Entropy of the hard-core lattice gas on the bilayer triangular lattice

The infinite bilayer triangular lattice has sites A and B in each cell (x,y). The bonds are A–A(1,0), A–A(0,1), A–A(1,−1), A–B, B–B(1,0), B–B(0,1), B–B(1,−1) and their translates, where a bare letter means cell 0. Each site holds n = 0 or 1 particles. The Boltzmann weight has a factor (1 − nᵢnⱼ) for each bond. Z sums these weights on a box of N sites with free boundaries. Bound p = lim (ln Z)/N, the entropy per site.

Bounds are rounded outwards (lower ones down, upper ones up). Gaps and percentages come from the printed numbers, unless stated otherwise.

Label sublattices by x − y mod 3, and give the states 0, 1 independent probabilities (1, 0) on A₀, A₁, B₁ and B₂; (1/2, 1/2) on A₂ and B₀, which breaks no exclusion. No state has an entropy above p, so p ≥ 0.2310.

Order the sites by y, then x, then letter, and write the weight as a product of one factor W per site, which depends on that site and on a few earlier ones, its shield. Summing over the last site turns its W into a number R(shield), and so on backwards, so each site multiplies Z by between min R and max R. Moving a positive factor from some sites in one W to their translates in another leaves p unchanged, and can make R more even. Each site is numbered 0, and its shield 1, 2, … is the first k of its list, but always includes those before the semicolon, with which it interacts.
A: A(−1,0), A(1,−1), A(0,−1); B(−1,0), A(2,−1), B(1,−1), B(0,−1), B(2,−1), A(3,−1), A(−2,0), B(3,−1), B(−2,0), A(4,−1), A(−3,0)
B: A, B(−1,0), B(1,−1), B(0,−1); B(2,−1), A(−1,0), A(2,−1), B(3,−1), B(−2,0), A(1,−1), A(3,−1), A(−2,0), B(4,−1), B(−3,0)
States that break an exclusion within the shield cannot occur, and are left out.

With nothing moved, only the sites that interact with site 0 matter.
A: With the exclusion already obeyed on 1–3 and 2–3, W = (1 − n₀n₁)(1 − n₀n₂)(1 − n₀n₃), so R(000) = 2, and otherwise R = 1.
B: With the exclusion already obeyed on 2–4 and 3–4, W = (1 − n₀n₁)(1 − n₀n₂)(1 − n₀n₃)(1 − n₀n₄), so R(0000) = 2, and otherwise R = 1.
Hence 1 × 1 ≤ e^(2p) ≤ 2 × 2, and 0.000 ≤ p ≤ 0.694.

At k = 3, move factors from 1 of A to 0 of A; 2 of A to 0 of A; 3 of A to 0 of A; 3 of B to 0 of B and 4 of B to 0 of B.
A: With the exclusion already obeyed on 1–3 and 2–3, W = (1 − n₀n₁)(1 − n₀n₂)(1 − n₀n₃) · (5/6)^(2n₀ − n₁ − n₂) · (9/13)^(n₀ − n₃), so R(000) = 1 + 25/52 = 77/52, R(001) = 13/9, R(010) = R(100) = 6/5, R(110) = 36/25.
B: With the exclusion already obeyed on 2–4 and 3–4, W = (1 − n₀n₁)(1 − n₀n₂)(1 − n₀n₃)(1 − n₀n₄) · (9/13)^(2n₀ − n₃ − n₄), so R(0000) = 1 + 81/169 = 250/169, R(0100) = R(1000) = R(1100) = 1, and otherwise R = 13/9.
Hence 6/5 × 1 ≤ e^(2p) ≤ 77/52 × 250/169, and 0.091 ≤ p ≤ 0.393.

At k = 5, move factors from 1 of A to 0 of A; 2 of A to 0 of A; 3 of A to 0 of A; 3 of B to 0 of B; 4 of B to 0 of B and 1,2 of A to 0,5 of A.
A: With the exclusion already obeyed on 1–3, 2–3, 1–4 and 2–5, W = (1 − n₀n₁)(1 − n₀n₂)(1 − n₀n₃) · (8/11)^(2n₀ − n₁ − n₂) · (9/13)^(n₀ − n₃) · (9/7)^(n₀n₅ − n₁n₂), so R(00000) = R(00010) = 1 + 0.366 = 1.366, R(00001) = R(00011) = 1 + 0.471 = 1.471, R(01000) = R(01010) = R(10000) = R(10001) = 1.375, R(11000) = 1.470, and otherwise R = 1.444.
B: With the exclusion already obeyed on 2–4, 3–4 and 3–5, W = (1 − n₀n₁)(1 − n₀n₂)(1 − n₀n₃)(1 − n₀n₄) · (9/13)^(2n₀ − n₃ − n₄), so R(00000) = R(00001) = 1 + 81/169 = 250/169, R(01000) = R(01001) = R(10000) = R(10001) = R(11000) = R(11001) = 1, and otherwise R = 13/9.
Hence, rounding outwards, 1.366 × 1 ≤ e^(2p) ≤ 1.471 × 250/169, and 0.155 ≤ p ≤ 0.389.

Next, arbitrary moved factors are optimized for each side separately, the lower one by a local search. The upper bound is then the Markov entropy decomposition, which replaces the entropy per site by that of a site given its shield. Gaps are relative to Δ ≈ 0.320, the midpoint of the best bounds.
k | shield states | p ≥ | p ≤ | gap/Δ | time
3 | 15 | 0.298 | 0.383 | 27% | 0.06 s
4 | 18 | 0.298 | 0.383 | 27% | 0.06 s
5 | 29 | 0.298 | 0.340 | 13% | 0.06 s
6 | 44 | 0.298 | 0.340 | 13% | 0.07 s
8 | 101 | 0.308 | 0.329 | 6.6% | 0.09 s
10 | 248 | 0.3174 | 0.3245 | 2.2% | 0.2 s
12 | 499 | 0.3185 | 0.3220 | 1.1% | 0.4 s
14 | 1,452 | 0.3190 | 0.3206 | 0.50% | 4 s

Adding A(2,−1) for A and B(2,−1) for B at k = 5 divides the gap by 2.0, while adding B(−1,0) for A at k = 4 doesn't change it to the digits shown. The Bethe approximation, 0.3332, lies 3.9% of Δ above the best upper bound. At k = 12, the upper bound is 0.694 with nothing moved, 0.3823 with one-site factors, 0.3289 with pairs, 0.3222 with triples and 0.3220 with four-site factors, as with all factors. Leaving one site that doesn't interact with site 0 out of a k = 12 shield raises the unrounded upper bound by these shares of Δ: for A, B(−1,0) 3.8%, A(2,−1) 5.3%, B(1,−1) 3.1%, B(0,−1) 4.0%, B(2,−1) 0.39%, A(3,−1) 0.026%, A(−2,0) 0.47%, B(3,−1) 0.29%, B(−2,0) 0.25%; for B, B(2,−1) 5.0%, A(−1,0) 0.16%, A(2,−1) 0.18%, B(3,−1) 0.023%, B(−2,0) 0.45%, A(1,−1) 0.40%, A(3,−1) 0.30%, A(−2,0) 0.088%.

The local distribution that attains the k = 14 upper bound has, uncertified, ⟨nᵢ⟩ = 0.157, against 0.167 in the product state. With an added weight w^(nᵢ) for each site, w = 10/11 gives p ≤ 0.3058 and w = 11/10 gives p ≤ 0.3358. As p is convex in ln w, with slope ⟨nᵢ⟩, chords to p ≥ 0.3190 prove 0.138 ≤ ⟨nᵢ⟩ ≤ 0.177, averaged over sites.